The best order of 8 unequal parallel dipoles in a linear harmonic trap

8 classical particles move on the x axis: 4 of kind A (moment q = 3, trap energy 1.5x²), 2 of kind B (moment q = 4, trap energy 2x²) and 2 of kind C (moment q = 6, trap energy 3x²). A pair at distance r adds qq′/r³. Find the order in the ground state, and enclose its energy E₀.

Bounds, including the cost of other orders, are rounded outwards (lower ones down, upper ones up), and the closest rival's energy down and its slack up. Percentages come from the printed bounds.

Clusters first. Write each trap energy as kx²/2. The k total 32, so Lagrange's identity bounds the trap energy below by Σ_pairs kk′r²/64, and each pair can be minimized alone.
pair | number | energy | best r | minimum
AA | 6 | (9/64)r² + 9/r³ | 2.491 | 1.4549
AB | 8 | (3/16)r² + 12/r³ | 2.491 | 1.9398
AC | 8 | (9/32)r² + 18/r³ | 2.491 | 2.9097
BB | 1 | (1/4)r² + 16/r³ | 2.491 | 2.5864
BC | 4 | (3/8)r² + 24/r³ | 2.491 | 3.8796
CC | 1 | (9/16)r² + 36/r³ | 2.491 | 5.8194
So E₀ ≥ 71.44. The sum of a triple's three such pair energies has the minimum (certified as below) AAA 5.763 (×4), ABA 6.847 (×12), ACA 8.930 (×12), ABB 8.405 (×4), ACB 10.869 (×16), ACC 14.682 (×4), BCB 13.113 (×2), BCC 17.513 (×2). Each pair lies in 6 triples, and dividing the total by 6 gives E₀ ≥ 89.98. The 70 clusters of 4, divided by 15, give 108.69. The 56 clusters of 5, divided by 20, give 126.34.

In a fixed order each pair energy is convex in x′ − x, so it lies above its tangent at trial positions, a constant force 3qq′/r⁴. The particles then decouple. With G the net force on one from the others, minimizing kx²/2 − Gx gives E ≥ E_trial − Σ (kx − G)²/(2k) for that whole order. Take AABCCBAA at −4.37, −3.14, −1.97, −0.69, 0.69, 1.97, 3.14, 4.37. For each later particle, a row gives the distance, the pair energy and the force on that particle.
A₁ | 1.23, 4.8365, 11.796 | 2.4, 0.8681, 1.085 | 3.68, 0.3612, 0.294 | 5.06, 0.1389, 0.082 | 6.34, 0.0471, 0.022 | 7.51, 0.0212, 0.008 | 8.74, 0.0135, 0.005
A₂ | 1.17, 7.4924, 19.211 | 2.45, 1.224, 1.499 | 3.83, 0.3204, 0.251 | 5.11, 0.0899, 0.053 | 6.28, 0.0363, 0.017 | 7.51, 0.0212, 0.008
B₃ | 1.28, 11.4441, 26.822 | 2.66, 1.2752, 1.438 | 3.94, 0.2616, 0.199 | 5.11, 0.0899, 0.053 | 6.34, 0.0471, 0.022
C₄ | 1.38, 13.6983, 29.779 | 2.66, 1.2752, 1.438 | 3.83, 0.3204, 0.251 | 5.06, 0.1389, 0.082
C₅ | 1.28, 11.4441, 26.822 | 2.45, 1.224, 1.499 | 3.68, 0.3612, 0.294
B₆ | 1.17, 7.4924, 19.211 | 2.4, 0.8681, 1.085
A₇ | 1.23, 4.8365, 11.796
particle | G | kx | slack
A₁ | −13.292 | −13.11 | 0.0055
A₂ | −9.243 | −9.42 | 0.0052
B₃ | −8.238 | −7.88 | 0.016
C₄ | −2.935 | −4.14 | 0.12
C₅ | 2.935 | 4.14 | 0.12
B₆ | 8.238 | 7.88 | 0.016
A₇ | 9.243 | 9.42 | 0.0052
A₈ | 13.292 | 13.11 | 0.0055
The rows' pair energies sum to 6.2865 + 9.1842 + 13.1179 + 15.4328 + 13.0293 + 8.3605 + 4.8365, and the trap adds 105.2497. The minimum for AABCCBAA is therefore in [175.20, 175.50].

trial for AABCCBAA | lower | upper | gap/E₀
equal spacing 1.2 from −4.2, matched to the equilibrium | 106 | 179 | 42%
equilibrium rounded to 0.1 | 141 | 177 | 21%
equilibrium rounded to 0.01 | 175.20 | 175.50 | 0.17%
equilibrium rounded to 0.001 | 175.4829 | 175.4913 | 0.0048%
Measured from the final upper bound, the cluster bounds leave 59%, 49%, 38% and 28%.

The closest rival, AAACCBBA, taken at −4.43, −3.2, −2.11, −0.9, 0.47, 1.75, 2.97, 4.3, has the unbalanced forces 0.079, −0.052, −0.253, 0.356, 0.532, −0.99, 0.537, −0.189, so it can't go below its energy less its slack, 176.559 − 0.211 = 176.348. Certifying all 216 orders (up to reflection) at their equilibria, in interval arithmetic, took 0.4 s. The table has the lowest 14 and the highest two.
rank | order | spacings | E, at least
1 | AABCCBAA | 1.23, 1.17, 1.28, 1.37, 1.28, 1.17, 1.23 | 175.4911
2 | AAACCBBA | 1.23, 1.09, 1.21, 1.37, 1.27, 1.23, 1.33 | 176.55
3 | AABCCABA | 1.23, 1.17, 1.28, 1.37, 1.20, 1.14, 1.32 | 176.64
4 | AABCBCAA | 1.23, 1.17, 1.28, 1.25, 1.26, 1.29, 1.24 | 176.70
5 | AABBCCAA | 1.23, 1.16, 1.16, 1.25, 1.39, 1.30, 1.24 | 176.71
6 | AAABCCBA | 1.22, 1.08, 1.09, 1.25, 1.38, 1.36, 1.33 | 177.49
7 | AAACBCBA | 1.23, 1.09, 1.21, 1.24, 1.26, 1.35, 1.33 | 177.60
8 | ABACCABA | 1.32, 1.14, 1.20, 1.37, 1.20, 1.14, 1.32 | 177.80
9 | AACBCABA | 1.24, 1.29, 1.26, 1.24, 1.20, 1.14, 1.32 | 177.87
10 | AACCBABA | 1.24, 1.30, 1.39, 1.24, 1.08, 1.13, 1.31 | 178.02
11 | AABACCBA | 1.23, 1.16, 1.08, 1.17, 1.38, 1.35, 1.33 | 178.07
12 | AACBBCAA | 1.24, 1.29, 1.26, 1.13, 1.26, 1.29, 1.24 | 178.15
13 | AABCACBA | 1.23, 1.17, 1.28, 1.16, 1.18, 1.35, 1.33 | 178.17
14 | AACACBBA | 1.24, 1.29, 1.18, 1.17, 1.27, 1.22, 1.32 | 178.30
215 | CABAAABC | 1.28, 1.08, 1.03, 0.96, 0.96, 1.07, 1.36 | 201.48
216 | CBAAAABC | 1.36, 1.06, 0.96, 0.95, 0.96, 1.06, 1.36 | 202.73
The first equilibrium's energy is at most 175.4912. So 175.4911 ≤ E₀ ≤ 175.4912, and the ground state is AABCCBAA. Any inequivalent order costs at least 1.0 more, about 0.57% of E₀.